Exactly solvable pieces for the SU(3) Heisenberg model on the triangle-decorated simple cubic lattice, J = (1, 1)

SU(3) spins, each with three colours, sit on the infinite simple cubic lattice with an extra site joined to both ends of every bond. Its 3D cell has four sites (A, B1 to B3), and A(1,0,0) is A shifted by (1,0,0) cells. Each cell's nine bonds form two symmetry classes:
class 1, J₁ = 1: A–A(1,0,0), A–A(0,1,0), A–A(0,0,1) (original bonds, making a connected net)
class 2, J₂ = 1: A–B1, A–B1(0,1,0), A–B2, A–B2(0,0,1), A–B3, A–B3(−1,0,0) (making a connected net)
H = Σ J Pᵢⱼ counts each bond once, and Pᵢⱼ swaps two sites' colours. Bound the ground-state energy per site, e.

Decimal bounds are rounded outwards (lower ones down, upper ones up). Gaps and percentages come from the printed numbers.

Let pₖ be the mean of ⟨P⟩ over class k. The classes have 3/4 and 3/2 bonds per site, so e = (3/4)p₁ + (3/2)p₂. An operator inequality on a small piece, averaged over its symmetry copies, constrains p₁ and p₂ in any state. Minimizing e under such constraints gives a lower bound. A piece's sites are numbered as listed. The sum C of all swaps within a set equals Σ (column − row) over the boxes of its Young diagram, which has at most three rows, and subsets' diagrams combine by the Littlewood–Richardson rule. Diagrams are given by row lengths, in the order of the C terms.

Single bonds allow −1 ≤ p₁, p₂ ≤ 1, so e ≥ −9/4, with the optimum p = (−1, −1).

Stars.
(a) On the six-arm star {A, B1, B2, B3, B1(0,1,0), B2(0,0,1), B3(−1,0,0)}, P₁₂+P₁₃+P₁₄+P₁₅+P₁₆+P₁₇ = C(1…7) − C(2…7) has minimum −2, at [3,3,1] [3,3] (C = 1, 3), [4,2,1] [4,2] (C = 3, 5) and [5,1,1] [5,1] (C = 7, 9), and next −1. Its six bonds of class 2 give 6p₂ ≥ −2, which the last optimum's −6 violates.
(b) On the twelve-arm star {A, B1, B2, B3, A(1,0,0), A(−1,0,0), A(0,1,0), A(0,−1,0), A(0,0,1), A(0,0,−1), B1(0,1,0), B2(0,0,1), B3(−1,0,0)}, P₁₂+P₁₃+P₁₄+P₁₅+P₁₆+P₁₇+P₁₈+P₁₉+P₁,₁₀+P₁,₁₁+P₁,₁₂+P₁,₁₃ = C(1…13) − C(2…13) has minimum −2, at [6,6,1] [6,6] (C = 22, 24), [7,5,1] [7,5] (C = 24, 26), [8,4,1] [8,4] (C = 28, 30) and others, and next −1. Its six class-1 and six class-2 bonds give 6p₁ + 6p₂ ≥ −2, which the last optimum's −12 violates.
By (a) and (b), e = (1/8)(6p₂) + (1/8)(6p₁ + 6p₂) ≥ −1/4 − 1/4 = −1/2, now at p = (0, −1/3).

Simplices gain nothing, as p = (0, −1/3) still satisfies the one inequality kept for these pieces: p₁ + 2p₂ ≥ −3, from equal weights on the triangle {A, B1, A(0,−1,0)}.

Complete multipartite pieces.
(c) On the square {A, A(1,1,0), A(1,0,0), A(0,1,0)} (opposite corners first), P₁₃+P₁₄+P₂₃+P₂₄ = C(1…4) − C(3,4) − C(1,2) has minimum −2, at [2,1,1] [2] [1,1] (C = −2, 1, −1) and [2,2] [2] [2] (C = 0, 1, 1), up to swapping like groups of sites, and next 0, for example at [2,1,1] [1,1] [1,1] (C = −2, −1, −1). Its four bonds of class 1 give 4p₁ ≥ −2, which the last optimum's 0 satisfies.
They gain nothing, as p = (0, −1/3) still satisfies the one inequality kept for these pieces.

Pieces with weighted inner bonds gain nothing, as p = (0, −1/3) still satisfies all 9 inequalities kept for these pieces, which aren't listed here.

Trial states give upper bounds.
A group of n sites, antisymmetrized in n colours, has P = −1 inside. Between groups of n and m sites with s colours in common, ⟨P⟩ = s/(nm).
Colour {A, B1, B3(−1,0,0)} with 1,2,3 and {B2} with 1, and repeat in every cell. Then p₁ = 1/3 and p₂ = (2 × (−1) + 4 × 1/3)/6 = −1/9, so e ≤ 1/12 < 0.0834.
Random colours have e = 3/4, and the trial state gains 2/3 on that.

Each row keeps the pieces above it, except in the last column. Gaps run from the exact fractions above to the 1/12 of the trial state, relative to that gain.
pieces added | inequalities kept for these pieces (the strongest for each left side) | e ≥ | gap | e ≥ from these and single bonds
single bonds | 4 | −2.2500 | 350% | −2.2500
stars | 7 | −0.5000 | 88% | −0.5000
simplices | 1 | −0.5000 | 88% | −2.2500
complete multipartite pieces | 1 | −0.5000 | 88% | −1.8750
pieces with weighted inner bonds | 9 | −0.5000 | 88% | −2.2500
The last column also rests on:
  for complete multipartite pieces, e = (3/2)p₂ + (3/16)(4p₁) ≥ −3/2 − 3/8 = −15/8
Of the inequalities kept in all rows together, 14 aren't printed above, as no bound in the table needs them.

So −0.5000 ≤ e ≤ 0.0834. The trial state leaves slack 4/3 in (a) and 10/3 in (b). Multiplied by 1/8 and 1/8, that is 29% and 71% of the gap of 7/12. With e ≤ 1/12, single bonds and the lettered inequalities force −0.500 ≤ p₁ ≤ 0.778; −0.334 ≤ p₂ ≤ 0.306.

With unweighted pieces alone, the bound depends on the number of colours as follows:
colours | inequalities that decide | e ≥
2 | p₁ + 2p₂ ≥ 0 (triangle) | 0
3 | 6p₂ ≥ −2 (six-arm star); 6p₁ + 6p₂ ≥ −2 (twelve-arm star) | −1/2
4 | 6p₂ ≥ −3 (six-arm star); 6p₁ + 6p₂ ≥ −3 (twelve-arm star) | −3/4
5 | 6p₂ ≥ −4 (six-arm star); 6p₁ + 6p₂ ≥ −4 (twelve-arm star) | −1
6 | 6p₂ ≥ −5 (six-arm star); 6p₁ + 6p₂ ≥ −5 (twelve-arm star) | −5/4
8 | p₂ ≥ −1 (bond); 6p₁ + 6p₂ ≥ −7 (twelve-arm star) | −13/8